Ising model on the ABC-stacked triangular lattice, with J₁, J₂, J₃, J₆ and h

The infinite ABC-stacked triangular lattice consists of the integer points (x, y, z) with x − y ≡ z mod 3, with metric R² = x² + xy + y² + 4z². Each site has a spin σ = ±1, and H = Σ J σᵢσⱼ − Σ h σᵢ, counting each pair once, with couplings labelled by symmetry class.

class | R² | example | pairs per site
1 | 3 | (0,0,0) to (1,1,0) | 3
2 | 5 | (0,0,0) to (1,0,1) | 3
3 | 8 | (0,0,0) to (0,2,1) | 3
6 | 12 | (0,0,0) to (2,2,0) | 3

Bound the ground-state energy per site, E₀, for (J₁, J₂, J₃, J₆, h) = (3, −2, 1, 1, 16), (12, 13, 8, 12, 96), (8, 5, 2, 3, 1), (3, 1, 1, 1, 33), (−6, 4, −2, 4, 1) and (4, 2, 1, −1, 36).

With spatial averages M = ⟨σ⟩ and C = ⟨σᵢσⱼ⟩, the energy per site is E = 3J₁C₁ + 3J₂C₂ + 3J₃C₃ + 3J₆C₆ − hM. An inequality that holds in every state of a small cluster can be averaged over all the cluster's symmetry images. That makes it a linear constraint on these moments in any configuration, periodic or not. Below, a, b, c, … are the values on a cluster's sites, in order, and brackets give the classes of their pairs. Each step adds a constraint that the last optimum violates, and minimizes E again. The steps were picked from a wider search, with the final certificate known.

For (3, −2, 1, 1, 16), E = −16M + 9C₁ − 6C₂ + 3C₃ + 3C₆. Term by term, E ≥ −37 at the moments (M, C₁, C₂, C₃, C₆) = (1, −1, 1, −1, −1).
On the pair a (0,0,0), b (1,1,0) [in class 1], L₁ = ⟨(1−a)(1−b)⟩ = 1 − 2M + C₁ ≥ 0. It was −2 at the last optimum; now linear programming gives E ≥ −21 at (0, −1, 1, −1, −1).
On the triangle a (0,0,0), b (2,2,0), c (0,2,1) [ac, bc in class 3; ab in 6], ⟨(a+b+c)²⟩ = 3 + 4C₃ + 2C₆ ≥ 1, as the sum is odd, so L₂ = 1 + 2C₃ + C₆ ≥ 0. It was −2; now E ≥ −18 at (0, −1, 1, 0, −1).
On (0,0,0), (1,1,0), (1,0,1) [ab in 1; ac, bc in 2], (a+b−c)² ≥ 1 gives L₃ = 1 + C₁ − 2C₂ ≥ 0. It was −2; now E ≥ −16 at (1, 1, 1, 0, −1).
On (0,0,0), (2,2,0) [in class 6], L₄ = ⟨(1−a)(1−b)⟩ = 1 − 2M + C₆ ≥ 0. It was −2; now E ≥ −13 at (1, 1, 1, −1, 1).
On (0,0,0), (0,2,1) [in class 3], L₅ = ⟨(1−a)(1−b)⟩ = 1 − 2M + C₃ ≥ 0. It was −2; now E ≥ −37/3 at (1/3, −1/3, 1/3, −1/3, −1/3).
On the tetrahedron a (1,−2,0), b (3,0,0), c (−1,2,0), d (1,0,1) [ad, bd, cd in 3; ab, ac, bc in 6], ⟨(a+b+c+d−1)²⟩ = 5 − 8M + 6C₃ + 6C₆ ≥ 1, so L₆ = 2 − 4M + 3C₃ + 3C₆ ≥ 0. It was −4/3; now E ≥ −11 at (1/2, 0, 1/2, 0, 0).
On the tetrahedron a (2,−1,0), b (0,0,0), c (1,1,0), d (1,0,1) [ab, ac, bc in 1; ad, bd, cd in 2], ⟨(a+b+c−d−1)²⟩ = 5 − 4M + 6C₁ − 6C₂ ≥ 1, so L₇ = 2 − 2M + 3C₁ − 3C₂ ≥ 0. It was −1/2; now E ≥ −10 at (1/2, 0, 1/3, 0, 0).
The certificate is E + 10 = 3L₁ + (3/4)L₄ + (3/4)L₅ + (3/4)L₆ + 2L₇, in which no term is negative. From above, a search of periodic cells suggests σ = −1 only where y + 4z ≡ 0, 3 mod 8 (8-site cell). Per cell 12 of 24, 8 of 24, 12 of 24 and 12 of 24 pairs are antiparallel, which matches the optimum, so E₀ = −10.
Relative to the ordering energy (a uniformly random configuration’s energy minus this one’s), 10, the gap went 270%, 110%, 80%, 60%, 30%, 23%, 10%, 0, and dropping one constraint reopens it to 30% (L₁), 10% (L₄), 10% (L₅), 10% (L₆) or 10% (L₇). For general couplings the multipliers are 3J₁ + 3J₂ on L₁, (6J₆ + 3h − 18J₁ − 12J₂ − 18J₃)/8 on L₄, (6J₃ + 3h − 18J₁ − 12J₂ − 18J₆)/8 on L₅, (6J₁ + 4J₂ + 6J₃ + 6J₆ − h)/8 on L₆ and −J₂ on L₇. Varying h alone, the proof holds for 14 ≤ h ≤ 22. Below 14 the structure is beaten by σ = −1 only where y ≡ 0 mod 3 (3-site cell), with moments (1/3, −1/3, 1/9, 1/9, −1/3). Above 22 it is beaten by σ = +1 everywhere, with moments (1, 1, 1, 1, 1).

For (12, 13, 8, 12, 96), E = −96M + 36C₁ + 39C₂ + 24C₃ + 36C₆. With L₁ to L₇, E ≥ −103 at (0, −1, −1, 1/3, −1).
On the sites of L₃, (a+b+c)² ≥ 1 gives L₈ = 1 + C₁ + 2C₂ ≥ 0. It was −2; now E ≥ −135/2 at (1/2, 0, −1/2, 0, 0).
On (0,0,0), (1,0,1) [in class 2], L₉ = ⟨(1−a)(1−b)⟩ = 1 − 2M + C₂ ≥ 0. It was −1/2; now E ≥ −199/3 at (1/3, −1/3, −1/3, 1/9, −1/3).
On the sites of L₇, ⟨(a+b+c+d−1)²⟩ = 5 − 8M + 6C₁ + 6C₂ ≥ 1, so L₁₀ = 2 − 4M + 3C₁ + 3C₂ ≥ 0. It was −4/3; now E ≥ −53 at (0, −1/3, −1/3, 1/3, −1).
On (4,−2,0), (0,0,0), (2,2,0) [all pairs in class 6], (a+b+c)² ≥ 1 gives L₁₁ = 1 + 3C₆ ≥ 0. It was −2; now E ≥ −151/3 at (1/3, 1/9, −1/3, 1/9, −1/3).
The certificate is E + 151/3 = 5L₄ + 8L₆ + 3L₉ + 12L₁₀ + (7/3)L₁₁. Take σ = −1 only where 2x − y + z ≡ 0, 1 mod 6 (6-site cell). Per cell 8 of 18, 12 of 18, 8 of 18 and 12 of 18 pairs are antiparallel, which matches the optimum, so E₀ = −151/3.
Relative to the ordering energy, 151/3, the gap went 105%, 34%, 32%, 5.3%, 0, and dropping one constraint reopens it to 3.3% (L₄), 21% (L₆), 2.6% (L₉), 32% (L₁₀) or 5.3% (L₁₁). The simpler choice of σ = −1 only where y ≡ 0 mod 3 (3-site cell) has moments (1/3, −1/3, 1/9, 1/9, −1/3), so the certificate's nonzero term is L₉ = 4/9, and it lies 3·(4/9) = 4/3 above the lower bound.

For (8, 5, 2, 3, 1), E = −M + 24C₁ + 15C₂ + 6C₃ + 9C₆. With L₁ to L₁₁, E ≥ −57/2 at (−1/2, −1, 0, −1/3, −1/3).
On (2,−1,0), (0,0,0), (1,1,0) [all pairs in class 1], (a+b+c)² ≥ 1 gives L₁₂ = 1 + 3C₁ ≥ 0. It was −2; now E ≥ −18 at (0, −1/3, −1/3, −1/3, −1/3).
On a (0,0,0), b (1,1,0), c (−1,2,0), d (1,0,1), e (0,2,1) [ab, ac, bc, de in 1; ad, bd, be, ce in 2; ae, cd in 3], ⟨(a+b+c+d+e)²⟩ = 5 + 8C₁ + 8C₂ + 4C₃ ≥ 1, so L₁₃ = 1 + 2C₁ + 2C₂ + C₃ ≥ 0. It was −2/3; now E ≥ −14 at (0, −1/3, −1/3, 1/3, −1/3).
The certificate is E + 14 = (9/8)L₈ + (1/4)L₁₀ + 3L₁₁ + (27/8)L₁₂ + 6L₁₃. Take σ = −1 only where y + 2z ≡ 0, 1 mod 4 (4-site cell). Per cell 8 of 12, 8 of 12, 4 of 12 and 8 of 12 pairs are antiparallel, which matches the optimum, so E₀ = −14.
Relative to the ordering energy, 14, the gap went 104%, 29%, 0, and dropping one constraint reopens it to 5.4% (L₈), 2.4% (L₁₀), 43% (L₁₁), 46% (L₁₂) or 29% (L₁₃). As C₃ = 1/3 − L₈ − (1/3)L₁₂ + L₁₃, any configuration within ε of E₀ has 1/3 − (8/9)ε ≤ C₃ ≤ 1/3 + (1/6)ε.

For (3, 1, 1, 1, 33), E = −33M + 9C₁ + 3C₂ + 3C₃ + 3C₆. With L₁ to L₁₃, E ≥ −33/2 at (1/2, 0, 0, 0, 0).
On the sites of L₁₃, ⟨(a+b+c+d+e−2)²⟩ = 9 − 20M + 8C₁ + 8C₂ + 4C₃ ≥ 1, so L₁₄ = 2 − 5M + 2C₁ + 2C₂ + C₃ ≥ 0. It was −1/2; now E ≥ −81/5 at (3/5, 1/5, 1/5, 1/5, 1/5).
On the octahedron a (0,0,0), b (1,1,0), c (−1,2,0), d (1,0,1), e (−1,1,1), f (0,2,1) [ab, ac, bc, de, df, ef in 1; ad, ae, bd, bf, ce, cf in 2; af, be, cd in 3], ⟨(a+b+c+d+e+f−3)²⟩ = 15 − 36M + 12C₁ + 12C₂ + 6C₃ ≥ 1, so L₁₅ = 7 − 18M + 6C₁ + 6C₂ + 3C₃ ≥ 0. It was −4/5; now E ≥ −16 at (2/3, 1/3, 1/3, 1/3, 1/3).
The certificate is E + 16 = (15/2)L₁ + 3L₄ + (9/4)L₅ + (3/2)L₉ + (1/4)L₁₅. Take σ = −1 only where 2x + z ≡ 0 mod 6 (6-site cell). Per cell 6 of 18, 6 of 18, 6 of 18 and 6 of 18 pairs are antiparallel, which matches the optimum, so E₀ = −16.
Relative to the ordering energy, 16, the gap went 3.1%, 1.3%, 0, and dropping one constraint reopens it to 7.8% (L₁), 19% (L₄), 19% (L₅), 6.3% (L₉) or 1.3% (L₁₅). For general couplings the multipliers are (h − 6J₂ − 6J₃ − 6J₆)/2 on L₁, 3J₆ on L₄, (6J₃ + h − 6J₁ − 6J₂ − 6J₆)/4 on L₅, (h − 6J₁ − 6J₃ − 6J₆)/2 on L₉ and (6J₁ + 6J₂ + 6J₃ + 6J₆ − h)/12 on L₁₅. Varying J₃ alone, the proof holds for 1/2 ≤ J₃ ≤ 3/2. Below 1/2 the structure is beaten by σ = +1 everywhere, with moments (1, 1, 1, 1, 1). Above 3/2 it is beaten by σ = −1 only where y + 4z ≡ 0, 3 mod 8 (8-site cell), with moments (1/2, 0, 1/3, 0, 0).

For (−6, 4, −2, 4, 1), E = −M − 18C₁ + 12C₂ − 6C₃ + 12C₆. With L₁ to L₁₅, E ≥ −40 at (0, 1, −1, 1, −1/3).
On (0,0,0), (1,1,0), (2,2,0) [ab, bc in 1; ac in 6], (a−b+c)² ≥ 1 gives L₁₆ = 1 − 2C₁ + C₆ ≥ 0. It was −4/3; now E ≥ −145/6 at (1/6, 1/3, −2/3, 1, −1/3).
On (0,0,0), (1,1,0), (0,2,1) [ab in 1; bc in 2; ac in 3], (b+c−a)² ≥ 1 gives L₁₇ = 1 − C₁ + C₂ − C₃ ≥ 0. It was −1; now E ≥ −109/6 at (1/6, 1/3, −2/3, 0, −1/3).
On a (0,0,0), b (1,1,0), c (−1,2,0), d (0,−1,1), e (1,0,1), f (2,1,1) [ab, ac, bc, de, ef in 1; ad, ae, be, bf in 2; ce in 3; af, bd, cd, cf in a further class 5, with R² = 11; df in 6], ⟨(a+b−c+d+e+f−1)²⟩ = 7 − 8M + 2C₁ + 8C₂ − 2C₃ + 2C₆ ≥ 1, so L₁₈ = 3 − 4M + C₁ + 4C₂ − C₃ + C₆ ≥ 0. It was −1/3; now E ≥ −217/12 at (1/12, 1/3, −2/3, 0, −1/3).
On a (0,1,−1), b (2,−1,0), c (0,0,0), d (1,1,0), e (1,0,1), add these lines, whose means follow the arrows:
  −(a + c + d + e) → −4M
  cd → C₁
  ac + ad + be + ce + de → 5C₂
  −ab → −C₃
Over 2⁵ states the least sum is −3, so L₁₉ = 3 − 4M + C₁ + 5C₂ − C₃ ≥ 0. It was −1/3; now E ≥ −18 at (0, 1/3, −2/3, 0, −1/3).
The certificate is E + 18 = (5/2)L₈ + (3/2)L₁₁ + (15/2)L₁₆ + (23/4)L₁₇ + (1/4)L₁₉. Take σ = −1 only where x + 2y + z ≡ 0, 1 mod 4 (4-site cell). Per cell 4 of 12, 10 of 12, 6 of 12 and 8 of 12 pairs are antiparallel, which matches the optimum, so E₀ = −18.
Relative to the ordering energy, 18, the gap went 122%, 34%, 0.93%, 0.46%, 0, and dropping one constraint reopens it to 3.1% (L₈), 16% (L₁₁), 33% (L₁₆), 32% (L₁₇) or 0.46% (L₁₉). The simpler choice of σ = −1 only where z ≡ 0 mod 2 (2-site cell) has moments (0, 1, −1, −1, 1), so the certificate's nonzero term is L₁₁ = 4, and it lies (3/2)·4 = 6 above the lower bound.

For (4, 2, 1, −1, 36), E = −36M + 12C₁ + 6C₂ + 3C₃ − 3C₆. With L₁ to L₁₉, E ≥ −20 at (2/3, 1/3, 1/3, 1/3, 1).
On a (0,0,0), b (1,1,0), c (−1,2,0), d (2,2,0), e (0,3,0), f (1,0,1), g (−1,1,1), k (2,1,1), l (0,2,1), add:
  −2a − 3d − 5(b + c + e + f + g + k + l) → −40M
  2de + ac + bc + bd + be + ce + fg + fk + fl + gl + kl → 12C₁
  4dk + af + ag + bf + bk + bl + cg + cl + el → 12C₂
  bg + cf + dl + ek → 4C₃
  −5ad → −5C₆
  gk − ae → 0, in a further class 4, with R² = 9
  ck + ef + eg − 3ak → 0, in class 5
Over 2⁹ states the least sum is −21, so L₂₀ = 21 − 40M + 12C₁ + 12C₂ + 4C₃ − 5C₆ ≥ 0. It was −4/3; now E ≥ −39/2 at (3/4, 1/2, 1/2, 1/2, 1).
The certificate is E + 39/2 = (15/2)L₁ + (3/2)L₅ + (3/2)L₉ + (3/8)L₂₀ + (9/8)(1 − C₆). Take σ = −1 only at (0,0,0), with periods (4,−2,0), (2,2,0), (2,0,2) (8-site cell). Per cell 6 of 24, 6 of 24, 6 of 24 and 0 of 24 pairs are antiparallel, which matches the optimum, so E₀ = −39/2.
Relative to the ordering energy, 39/2, the gap went 2.6%, 0, and dropping one constraint reopens it to 4.3% (L₁), 7.7% (L₅), 1.5% (L₉) or 2.6% (L₂₀). As C₁ = 1/2 − (1/2)L₁ − (1/2)L₅ − (3/2)L₉ + (1/8)L₂₀ − (5/8)(1 − C₆), any configuration within ε of E₀ has 1/2 − ε ≤ C₁ ≤ 1/2 + (1/3)ε.

The searches whose results were kept took 1 s.